A two-electron ZnO quantum dot in a magnetic field

Two electrons move in a continuous plane with ħω₀ = 3 meV of parabolic confinement and a perpendicular field of 5 T. ZnO is modelled by one band with m* = 0.3, dielectric constant 8.5 and |g*| = 2, taking 1 hartree = 27211.4 meV and μ_B = 0.057884 meV/T as exact. Is the ground state a singlet or a triplet?

Bounds on ε, on energies and on the fields at which levels change order are rounded outwards (lower ones down, upper ones up). Percentages come from the printed bounds.

In meV, ½ħω_c = 0.057884 × 5/0.3 = 0.964733, ħω = √(3² + 0.964733²) = 3.15130, and the effective hartree is 27211.4 × 0.3/8.5² = 112.989. So the relative motion is p² + r²/4 + λ/r with λ = √(112.989/3.15130) = 5.98788. If λ/r raises its lowest level of angular momentum m by ε, the energy is 3.15130(2 + m + ε) − 0.964733m, less 2 × 0.057884 × 5 = 0.57884 for the triplets of odd m. Only m ≥ 0 can win.

In the free state, Bazley gives ε ≥ min(λ/⟨r⟩, 2), and first order ε ≤ λ⟨r⟩/(2m + 1). The tangent 1/r ≥ 3/2a − r²/2a³ leaves an oscillator.
m | ⟨r⟩ | Bazley | a | tangent | first order
0 | √(π/2) | 2.000 | 2.4 | 3.7424 + 1(√0.1337 − 1), so 3.108 | 7.505
1 | (3/2)√(π/2) | 2.000 | 2.6 | 3.4545 + 2(√0.3186 − 1), so 2.583 | 3.753
2 | (15/8)√(π/2) | 2.000 | 2.9 | 3.0972 + 3(√0.5090 − 1), so 2.237 | 2.815

Now let f be that state times n powers of r. Rayleigh–Ritz gives upper bounds, and the inner projection λ/r ≥ λ|g⟩⟨g|r|g⟩⁻¹⟨g|, on the functions g = (free Hamiltonian − energy)f, gives lower ones.
m | at λ = 0 | simple bounds | n = 8
0 | 6.303 | [16.096, 29.954] | [18.21108, 18.21109]
1 | 7.910 | [16.050, 19.738] | [17.31807, 17.31808]
2 | 10.676 | [17.725, 19.547] | [18.54082, 18.54083]
The tangent at a = 3.2 puts m = 3 above 18.564 even with the Zeeman term, and rises by about 1.5 for each further m. So the ground state is the m = 1 triplet, with the m = 0 singlet 0.89300 to 0.89302 meV higher. Of the listed m, the simple bounds would leave m = 0, 1 and 2 open.

The first five m have these energies at other fields, where a higher m may lie lower.
B (T) | ħω | λ | m = 0 | m = 1 | m = 2 | m = 3 | m = 4
0 | √(9 + 0²) = 3.000 | 6.137 | [17.532, 17.533] | [18.141, 18.142] | [19.654, 19.655] | [21.672, 21.673] | [23.974, 23.975]
1.25 | √(9 + 0.2412²) = 3.010 | 6.127 | [17.575, 17.576] | [17.801, 17.802] | [19.224, 19.225] | [20.863, 20.864] | [23.078, 23.079]
2.5 | √(9 + 0.4824²) = 3.039 | 6.098 | [17.705, 17.706] | [17.553, 17.554] | [18.898, 18.899] | [20.173, 20.174] | [22.316, 22.317]
7.5 | √(9 + 1.447²) = 3.331 | 5.824 | [19.008, 19.009] | [17.393, 17.394] | [18.537, 18.538] | [18.499, 18.500] | [20.507, 20.508]
10 | √(9 + 1.929²) = 3.567 | 5.628 | [20.043, 20.044] | [17.725, 17.726] | [18.827, 18.828] | [18.206, 18.207] | [20.225, 20.226]
15 | √(9 + 2.8942²) = 4.1685 | 5.206 | [22.625, 22.626] | [18.942, 18.943] | [20.054, 20.055] | [18.373, 18.374] | [20.531, 20.532]

These selected pairs of levels provably change order:
m | n | between (T) | width/upper end | time
0 and 1 | 2 | not resolved | – | –
0 and 1 | 3 | 1.73 and 2.04 | 15% | 0.33 s
0 and 1 | 4 | 1.9918 and 1.9960 | 0.21% | 0.26 s
0 and 1 | 6 | 1.99409 and 1.99410 | 0.00050% | 0.22 s
1 and 3 | 8 | 12.15139 and 12.15140 | 8.2×10⁻⁵% | 0.28 s